A ladder of bounds on the lowest ¹Ag, ³B₃u and ³B₂u levels of two electrons on four charges 3/4 (60° rhombus, R = 2.5 bohr)

Two electrons move in the continuum around fixed point charges: X(1), X(2), X(3) and X(4) go round a rhombus of side R, whose angle at X(1) is 60°, where R = 2.5. In atomic units Ĥ = h₁ + h₂ + 1/r₁₂, with h = −∇²/2 − (3/4)/r_X(1) − (3/4)/r_X(2) − (3/4)/r_X(3) − (3/4)/r_X(4). Energies omit the Coulomb energy among the centres, 5·(9/16)/2.5 + (9/16)/4.33 ≈ 1.255. The point group is D2h, with X(1) at (2.17, 0, 0), X(2) at (0, 1.25, 0), X(3) at (−2.17, 0, 0) and X(4) at (0, −1.25, 0). In each of the sectors ¹Ag (totally symmetric), ³B₃u (transforming like x) and ³B₂u (transforming like y), the levels are E₀ ≤ E₁ ≤ …, with each multiplet counted once. Enclose E₀.

Bounds are rounded outwards (lower ones and ρ down, upper ones up). Percentage gaps come from the printed numbers.

The simplest bound unites the centres. With the hydrogen-like g_A = −∇²/2 − 3/r_A, h = (1/4)g_X(1) + (1/4)g_X(2) + (1/4)g_X(3) + (1/4)g_X(4), so dropping the repulsion and filling each g's shells gives at least −9 for singlets (1s²) and −5.625 for triplets (1s 2s). The states of h below −0.238 are counted by the eigenvalues above 1 of its Birman–Schwinger kernel. Expanding that in 1540 Sturmians, with a bound on the rest, shows that eigenvalue number 29 is at most 0.963, so there are only 28: 7×ag + 5×b₃u + 5×b₂u + 4×b₁u + 2×b₁g + 2×b₂g + 2×b₃g + au. Gaussian orbitals |i⟩ approximate those, and b₁u + 3×ag + 2×b₃u + b₁g + b₂g + b₃g + b₂u more allow for correlation. Bounds on their residuals prove h ≥ Σ eᵢ|i⟩⟨i| − 0.238(1 − P), where P projects on all 38. These are the main ones used below, with their radius about the centre of charge, their mean inverse distance from each kind of centre (which shows where they sit) and their e:

orbital | √⟨r²⟩ | ⟨1/r_X(1)⟩ | ⟨1/r_X(2)⟩ | e
1ag | 1.84 | 0.48 | 0.66 | −1.3013
1b₃u | 2.59 | 0.60 | 0.41 | −0.9620
1b₂u | 2.37 | 0.36 | 0.65 | −0.8900
2ag | 3.2 | 0.51 | 0.42 | −0.6836
3ag | 4.2 | 0.29 | 0.31 | −0.5388
2b₃u | 5.5 | 0.26 | 0.23 | −0.4274
2b₂u | 5.3 | 0.22 | 0.29 | −0.4262
3b₃u | 5.6 | 0.24 | 0.22 | −0.3089
3b₂u | 6.0 | 0.21 | 0.20 | −0.2974

¹Ag has 10·11/2 (ag⊗ag) + 7·8/2 (b₃u⊗b₃u) + 6·7/2 (b₂u⊗b₂u) + 5·6/2 (b₁u⊗b₁u) + 3·4/2 (b₁g⊗b₁g) + 3·4/2 (b₂g⊗b₂g) + 3·4/2 (b₃g⊗b₃g) + 1·2/2 (au⊗au) = 138 configurations. ³B₃u has 10·7 (ag⊗b₃u) + 6·3 (b₂u⊗b₁g) + 5·3 (b₁u⊗b₂g) + 3·1 (b₃g⊗au) = 106 configurations. ³B₂u has 10·6 (ag⊗b₂u) + 7·3 (b₃u⊗b₁g) + 5·3 (b₁u⊗b₃g) + 3·1 (b₂g⊗au) = 99 configurations. Without repulsion a configuration has its bare energy, the sum of its e. A state with an electron outside P is only known to lie above −1.3013 − 0.238 = −1.5393, a ceiling on every bound from these orbitals. Bazley's projection restores part of the repulsion: by Cauchy–Schwarz, 1/r₁₂ is at least the operator that is (Q r₁₂ Q)⁻¹ on a set Q of configurations and 0 elsewhere, so that replacement lowers every level.

Alone in Q, a configuration is lifted by 1/⟨r₁₂⟩, which is less than its true ⟨1/r₁₂⟩, while the others stay at their bare energies. The lowest few are:

sector | configuration | bare | ⟨r₁₂⟩ | bare + 1/⟨r₁₂⟩ | ⟨1/r₁₂⟩
¹Ag | (1ag)² | −1.3013 − 1.3013 = −2.6026 | 2.387 | −2.18 | 0.541
¹Ag | 1ag 2ag | −1.3013 − 0.6836 = −1.9849 | 3.273 | −1.68 | 0.437
¹Ag | (1b₃u)² | −0.9620 − 0.9620 = −1.9240 | 3.278 | −1.62 | 0.443
¹Ag | 1ag 3ag | −1.3013 − 0.5388 = −1.8401 | 4.209 | −1.60 | 0.316
³B₃u | 1ag 1b₃u | −1.3013 − 0.9620 = −2.2633 | 3.412 | −1.97 | 0.334
³B₃u | 1ag 2b₃u | −1.3013 − 0.4274 = −1.7287 | 5.425 | −1.54 | 0.218
³B₃u | 1b₃u 2ag | −0.9620 − 0.6836 = −1.6456 | 4.503 | −1.42 | 0.274
³B₃u | 1ag 3b₃u | −1.3013 − 0.3089 = −1.6102 | 5.476 | −1.43 | 0.216
³B₂u | 1ag 1b₂u | −1.3013 − 0.8900 = −2.1913 | 3.191 | −1.88 | 0.358
³B₂u | 1ag 2b₂u | −1.3013 − 0.4262 = −1.7275 | 5.245 | −1.54 | 0.228
³B₂u | 1ag 3b₂u | −1.3013 − 0.2974 = −1.5987 | 5.884 | −1.43 | 0.199
³B₂u | 1b₂u 2ag | −0.8900 − 0.6836 = −1.5736 | 3.731 | −1.31 | 0.310

With Q made of all configurations of the lowest orbitals (26 s in all), each sector's first two levels are bounded as follows:

orbitals | size of Q in ¹Ag | E₀ ≥ | E₁ ≥ | size of Q in ³B₃u | E₀ ≥ | E₁ ≥ | size of Q in ³B₂u | E₀ ≥ | E₁ ≥
1 | 1 | −2.1837 | −1.9849 | 0 | −2.2633 | −1.7287 | 0 | −2.1913 | −1.7275
2 | 2 | −2.1781 | −1.9849 | 1 | −1.9703 | −1.7287 | 0 | −2.1913 | −1.7275
3 | 3 | −2.1721 | −1.9849 | 1 | −1.9703 | −1.7287 | 1 | −1.8780 | −1.7275
4 | 4 | −2.1701 | −1.9849 | 1 | −1.9703 | −1.7287 | 1 | −1.8780 | −1.7275
6 | 9 | −2.1613 | −1.7398 | 3 | −1.9619 | −1.7287 | 3 | −1.8724 | −1.7275
9 | 15 | −2.1610 | −1.6940 | 6 | −1.9605 | −1.7287 | 5 | −1.8703 | −1.7275
13 | 22 | −2.1589 | −1.6914 | 12 | −1.9579 | −1.6102 | 12 | −1.8675 | −1.5987
28 | 78 | −2.1564 | −1.6878 | 55 | −1.9561 | ceiling | 55 | −1.8650 | ceiling
33 | 109 | −2.1489 | −1.6817 | 81 | −1.9535 | ceiling | 75 | −1.8612 | ceiling
38 | 138 | −2.1461 | −1.6792 | 106 | −1.9505 | ceiling | 99 | −1.8580 | ceiling

For a normalized ψ of K symmetrized correlated Gaussians, λ = ⟨Ĥ⟩ is an upper bound and r = (Ĥ − λ)ψ is the residual. If λ < ρ ≤ E₁, then (Ĥ − E₀)(Ĥ − ρ) ≥ 0, which gives Temple's E₀ ≥ λ − ‖r‖²/(ρ − λ). Even with half its kinetic energy, h is certified to stay above −1.62. So with T the electrons' kinetic energy and any s > 0, Ĥ + c ≥ (T + s)/2 for c = 3.24 + s/2. Dividing the product by Ĥ + c discounts the residual's short wavelengths, and gives the weighted bound E₀ ≥ λ − μ(ρ + c)/(ρ − λ) for a certified μ ≥ 2⟨r|(T + s)⁻¹|r⟩. Both norms are rounded up far enough to cover the rounding of λ.

¹Ag has ρ = −1.68, s = 0.5 and c = 3.49:

K | λ | ‖r‖² | μ | Temple's bound | weighted bound | seconds
4 | −2.119 | 0.276 | 0.0371 | −2.748 | −2.272 | 0.1
8 | −2.1326 | 0.143 | 0.00896 | −2.449 | −2.1685 | 0.3
16 | −2.13573 | 0.0896 | 0.00222 | −2.333 | −2.14455 | 0.7
32 | −2.13645 | 0.0344 | 0.000346 | −2.2119 | −2.13783 | 1.5
64 | −2.136572 | 0.0170 | 3.99×10⁻⁵ | −2.1739 | −2.136731 | 5.3
128 | −2.1365853 | 0.00690 | 4.72×10⁻⁶ | −2.1517 | −2.1366041 | 19
256 | −2.13658667 | 0.00242 | 5.30×10⁻⁷ | −2.14189 | −2.13658878 | 77

In the last row ρ − λ = 0.45658667, so the weighted bound subtracts 5.30×10⁻⁷·1.81/0.45658667 ≤ 0.00000211.

³B₃u has ρ = −1.54, s = 0.5 and c = 3.49:

K | λ | ‖r‖² | μ | Temple's bound | weighted bound | seconds
4 | −1.9389 | 0.201 | 0.0203 | −2.443 | −2.0382 | 0.1
8 | −1.9450 | 0.146 | 0.00722 | −2.306 | −1.9798 | 0.3
16 | −1.94764 | 0.0697 | 0.00135 | −2.119 | −1.95410 | 0.6
32 | −1.94809 | 0.0315 | 0.000215 | −2.0253 | −1.94912 | 1.6
64 | −1.948163 | 0.0121 | 2.47×10⁻⁵ | −1.9779 | −1.948282 | 6.2
128 | −1.9481719 | 0.00491 | 2.66×10⁻⁶ | −1.9603 | −1.9481847 | 26
256 | −1.94817275 | 0.00194 | 4.38×10⁻⁷ | −1.95293 | −1.94817485 | 87

In the last row ρ − λ = 0.40817275, so the weighted bound subtracts 4.38×10⁻⁷·1.95/0.40817275 ≤ 0.00000210.

³B₂u has ρ = −1.54, s = 0.5 and c = 3.49:

K | λ | ‖r‖² | μ | Temple's bound | weighted bound | seconds
4 | −1.843 | 0.187 | 0.0212 | −2.461 | −1.980 | 0.2
8 | −1.8499 | 0.137 | 0.00829 | −2.292 | −1.9021 | 0.4
16 | −1.8529 | 0.0799 | 0.00192 | −2.109 | −1.8649 | 0.9
32 | −1.85359 | 0.0333 | 0.000334 | −1.960 | −1.85567 | 2.5
64 | −1.853709 | 0.0137 | 3.64×10⁻⁵ | −1.8974 | −1.853936 | 7.8
128 | −1.8537209 | 0.00579 | 5.06×10⁻⁶ | −1.8722 | −1.8537524 | 26
256 | −1.85372244 | 0.00289 | 7.78×10⁻⁷ | −1.86294 | −1.85372728 | 93

In the last row ρ − λ = 0.31372244, so the weighted bound subtracts 7.78×10⁻⁷·1.95/0.31372244 ≤ 0.00000484.

Here are the lower bounds together. In brackets is each one's gap to the best upper bound, relative to the ionization energy (the ion's ground energy, from a separate trial function, less this level's upper bound: −1.301 + 2.136 = 0.835 for ¹Ag, −1.301 + 1.948 = 0.647 for ³B₃u, −1.301 + 1.853 = 0.552 for ³B₂u).

method | ¹Ag | ³B₃u | ³B₂u
united centres | −9 (822%) | −5.625 (568%) | −5.625 (683%)
bare | −2.6026 (56%) | −2.2633 (49%) | −2.1913 (61%)
Bazley, one configuration | −2.1837 (5.6%) | −1.9703 (3.4%) | −1.8780 (4.4%)
Bazley, 38 orbitals | −2.1461 (1.1%) | −1.9505 (0.36%) | −1.8580 (0.77%)
Temple | −2.14189 (0.64%) | −1.95293 (0.74%) | −1.86294 (1.7%)
weighted | −2.13658878 (0.00025%) | −1.94817485 (0.00032%) | −1.85372728 (0.00088%)
E₀ ∈ | [−2.13658878, −2.13658667] | [−1.94817485, −1.94817275] | [−1.85372728, −1.85372244]

³B₃u − ¹Ag is in [0.18841182, 0.18841603], and the first row whose bound on ³B₃u proves that order is "Bazley, one configuration". ³B₂u − ¹Ag is in [0.28285939, 0.28286634], and the first row whose bound on ³B₂u proves that order is "Bazley, one configuration". Adding at most 1.255 for the centres puts ¹Ag below −0.881, at least 0.318 below separated centres with one 1s electron on a charge 3/4 and one 1s electron on another charge 3/4 (−9/32 − 9/32 = −0.5625), which is not the only way to break up. Adding at most 1.255 for the centres puts ³B₃u below −0.693, at least 0.130 below separated centres with one 1s electron on a charge 3/4 and one 1s electron on another charge 3/4. The lowest triplet is ³B₃u, as the same methods give ³B₂u ≥ −1.85372728, ³B₁u ≥ −1.6940, ³Ag ≥ −1.6823 and at least −1.5460 in every other sector. The last trial functions have these means, which are not bounds (Σ runs over the electrons, and equivalent centres are averaged):

state | kinetic energy | r₁₂ | 1/r₁₂ | Σ1/r_X(1) | Σ1/r_X(2)
¹Ag | 0.691 | 3.00 | 0.404 | 0.961 | 1.194
³B₃u | 0.859 | 3.80 | 0.297 | 1.074 | 0.995
³B₂u | 0.880 | 3.58 | 0.317 | 0.814 | 1.220